A nuclear rotor with two frozen quasiparticles at spin 11: bounds from sums of squares

A rigid core with rotational constants a_k = 6, 1, 3 carries a fixed angular momentum j = (11/2, 0, 9/2). Its energy is Σ a_k (S_k − j_k)², less the constant 242.25. On the 23 states of S = 11, with [S_x, S_y] = iS_z,
H = 6 S_x² + S_y² + 3 S_z² − 66 S_x − 27 S_z.
Bound the lowest eigenvalue E.

Bounds are rounded outwards (lower ones down, upper ones up). Gaps and percentages come from the printed numbers, unless stated otherwise.

A coherent state along the unit vector n has ⟨S_x²⟩ = 115.5 n_x² + 5.5, so ⟨H⟩ = 693 n_x² + 115.5 n_y² + 346.5 n_z² − 726 n_x − 297 n_z + 55. At n = (0.63, 0.44, √0.4095), E ≤ −153.1. At the unrounded minimum the curvatures of ⟨H⟩/S are 10.95 and 77.21, so harmonic fluctuations would lower its −153.14 by (√77.21 − √10.95)²/4, to −160.64 (uncertified). With m the projection on the unrounded best n, the states m = 10 and 9 lie 44.1 and 89.6 above m = 11, and |⟨11|H|9⟩| ≈ 24.0. Mixing m ≥ 9 gives E ≤ −159.33, m ≥ 7 gives E ≤ −161.18, m ≥ 3 gives E ≤ −163.95 and m ≥ −5 gives E ≤ −165.55.

Berezin–Lieb. H is an integral over coherent-state projectors, which resolve the identity, of a function found by S_x → 12 n_x and S_x² → 12·12.5 n_x² − 6. So E is at least that function's minimum on the sphere. The function is 900 n_x² + 150 n_y² + 450 n_z² − 792 n_x − 324 n_z − 60. Adding −150 (n² − 1) and completing squares, E ≥ −60 + 150 − 396²/750 − 162²/300 ≥ −206.6.

Real squares. Adding −1 times the Casimir S_x² + S_y² + S_z² = 132 gives H − 132 = 5 S_x² + 2 S_z² − 66 S_x − 27 S_z. Completing each square, E ≥ 132 − 33²/5 − 13.5²/2 ≥ −177.0. Equality would need the sharp values S_x = 6.6 and S_z = 6.75, against ΔS_x ΔS_y ≥ |⟨S_z⟩|/2 = 3.375.

Complex squares are positive too, and bring in the commutators:
A = 5.04 S_x + 0.3 iS_y − 32.9, A†A = 25.4016 S_x² + 0.09 S_y² − 331.632 S_x − 1.512 S_z + 1082.41,
B = 2.04 S_z − 0.2 iS_y − 13.35, B†B = 0.04 S_y² + 4.1616 S_z² − 0.408 S_x − 54.468 S_z + 178.2225.
With −0.96 times the Casimir,
H − 126.72 = 5.04 S_x² + 0.04 S_y² + 2.04 S_z² − 66 S_x − 27 S_z = A†A/5.04 + B†B/2.04 + r S_y² − 32.9²/5.04 − 13.35²/2.04,
where r = 0.04 − 0.3²/5.04 − 0.2²/2.04 ≈ 0.0025 > 0. So E ≥ 126.72 − 32.9²/5.04 − 13.35²/2.04 ≥ −175.41.

Diagonalization gives E ≤ −165.5580, which is about 12.4 below the best coherent state's −153.14. Gaps are shares of that 12.4. The ground state's unrounded moments give ⟨A†A/5.04⟩ ≈ 3.6, ⟨B†B/2.04⟩ ≈ 6.2 and ⟨r S_y²⟩ ≈ 0.061. The harmonic estimate is too high by 40%. The best sums of squares of polynomials of degree d in the spin give these bounds, beside the (uncertified) moments of their dual solutions. Each row has its own certificate, which isn't printed, so d = 1 can beat the rounded squares above.
d | operators | E ≥ | gap | ⟨S_x²⟩ | ⟨S_y²⟩ | ⟨S_z²⟩ | ⟨S_x⟩ | ⟨S_z⟩ | time
1 | 4 | −175.1914 | 78% | 42.99 | 45.97 | 43.05 | 6.54 | 6.54 | 30 ms
2 | 9 | −165.6031 | 0.36% | 48.38 | 24.30 | 59.31 | 6.89 | 7.54 | 60 ms
3 | 16 | −165.5582 | 0.0016% | 48.45 | 24.02 | 59.52 | 6.89 | 7.55 | 0.2 s
exact | – | −165.5581 | – | 48.45 | 24.02 | 59.53 | 6.89 | 7.55 | –

For other spins, with the linear terms multiplied by S/11, the energy, that scale and each method's gap are below. The row S = 11 uses the figures above, and the others unrounded ones.
S | E ≤ | scale | Berezin–Lieb | real squares | d = 1 | d = 2
5/2 | −4.0 | 1.72 | 780% | 182% | 136% | ≤0.01%
11/2 | −35.5 | 5.63 | 411% | 105% | 82% | 0.052%
11 | −165.5 | 12.4 | 331% | 92% | 78% | 0.36%
22 | −704.0 | 22.6 | 353% | 113% | 104% | 2.3%
44 | −2899.4 | 33.9 | 492% | 187% | 180% | 14%